A two-dimensional donor in a lens-shaped cavity and an electric field

Hard parabolas keep an electron to r + z < 2 and r − z < 3, with H = −½∇² − 1/r − z, in effective atomic units. Enclose E, the lowest level that is even in y, in the continuum (y, z) plane.

Bounds are rounded outwards (lower ones down, upper ones up), as are the least and greatest ratios before they are added. Gaps come from the printed numbers.

The cavity runs from z = −1.5 to 1, so the free atom gives E ≥ −2 − 1.

With ξ = r + z, η = r − z and ψ = f(ξ)g(η), r(H − ε)ψ/ψ = α(ξ) + β(η) − 1, where
  αf = −ξf″ − ½f′ + (−0.25ξ² − ½εξ)f,
  βg = −ηg″ − ½g′ + (0.25η² − ½εη)g.
For positive f and g that vanish at the wall, min α + min β ≥ 1 proves E ≥ ε, and max α + max β ≤ 1 proves E ≤ ε, since (H − ε)ψ/ψ then has one sign (Barta). Put ξ = 2t in f and η = 3t in g, with derivatives in t from now on. When a quotient's numerator and denominator are expanded in t^j(1 − t)^(n − j), it is a weighted mean of the ratios of their coefficients.

At ε = −2.2:
  αf = −½t f″ − 0.25f′ + (2.2t − t²)f, and a finite α needs f″(1) = −½f′(1),
  f = (1 − t)(7 − 7t + 7t² − 4t³ + t⁴) = 7 − 14t + 14t² − 11t³ + 5t⁴ − t⁵,
  α = (3.5 − 2.1t + 1.35t² + 11.15t³ − 15.8t⁴ + 6.2t⁵ − t⁶)/(7 − 7t + 7t² − 4t³ + t⁴),
  with ratios 3.5/7 ≈ 0.500, 18.9/35 ≈ 0.540, 43.35/77 ≈ 0.563, 65.55/94 ≈ 0.697, 57.25/66 ≈ 0.867, 23.95/25 ≈ 0.958, 3.3/4 ≈ 0.825.
  6βg = −2t g″ − g′ + (19.8t + 13.5t²)g, and a finite β needs g″(1) = −½g′(1),
  g = (1 − t)(21 − 44t + 43t² − 21t³ + 5t⁴) = 21 − 65t + 87t² − 64t³ + 26t⁴ − 5t⁵,
  β = (65 − 41.2t − 84.7t² + 32.4t³ + 164.7t⁴ − 184.5t⁵ + 67.5t⁶)/[6(21 − 44t + 43t² − 21t³ + 5t⁴)],
  with ratios 65/126 ≈ 0.516, 348.8/492 ≈ 0.709, 684.3/828 ≈ 0.826, 581.6/786 ≈ 0.740, 316.7/450 ≈ 0.704, 87.3/150 ≈ 0.582, 19.2/24 ≈ 0.800.
Since 0.50 + 0.51 > 1, E ≥ −2.2.

At ε = −1.3:
  αf = −½t f″ − 0.25f′ + (1.3t − t²)f,
  f = (1 − t)(13 − 10t + 7t² − 2t³) = 13 − 23t + 17t² − 9t³ + 2t⁴,
  α = (5.75 − 2.85t − 12t² + 19.1t³ − 9.6t⁴ + 2t⁵)/(13 − 10t + 7t² − 2t³),
  with ratios 5.75/13 ≈ 0.442, 25.9/55 ≈ 0.471, 34.1/97 ≈ 0.352, 23.5/89 ≈ 0.264, 9.95/42 ≈ 0.237, 2.4/8 ≈ 0.300.
  βg = −(1/3)t g″ − (1/6)g′ + (1.95t + 2.25t²)g,
  g = (1 − t)(16 − 29t + 26t² − 12t³ + 3t⁴) = 16 − 45t + 55t² − 38t³ + 15t⁴ − 3t⁵,
  β = (7.5 − 16.3t + 26.95t² − 37.05t³ + 35.1t⁴ − 21.15t⁵ + 6.75t⁶)/(16 − 29t + 26t² − 12t³ + 3t⁴),
  with ratios 7.5/16 ≈ 0.469, 28.7/67 ≈ 0.428, 57.95/121 ≈ 0.479, 57.75/122 ≈ 0.473, 35.15/73 ≈ 0.482, 9.2/25 ≈ 0.368, 1.8/4 ≈ 0.450.
Since 0.48 + 0.49 < 1, E ≤ −1.3.

Polynomials fitted to flatten α and β do better, and are checked exactly. Numerical solutions guide the fits and each ε. The ranges are taken at ε ≈ E, and gaps are relative to the free level's binding 2. Degrees 2, 3 and 4 gave no enclosure.
degree | range of α | range of β | lower | upper | relative gap | seconds
6 | 0.0017 | 0.0040 | −1.778 | −1.751 | 0.014 | 0.1
8 | 2.0e-5 | 2.6e-5 | −1.76470 | −1.76448 | 1.1e-4 | 0.2
11 | 1.2e-8 | 1.2e-7 | −1.76458859 | −1.76458796 | 3.2e-7 | 0.2
α and β approach the separation constants 0.4837 and 0.5163 (uncertified).

Varying the coefficient of z:
coefficient of z | lower | upper
1 | −1.8947 | −1.8946
0 | −1.8036 | −1.8035
−1 | −1.7646 | −1.7645
−2 | −1.7694 | −1.7693
E is concave in that coefficient, so at −1 the chords give −0.040 ≤ ⟨z⟩ ≤ 0.005.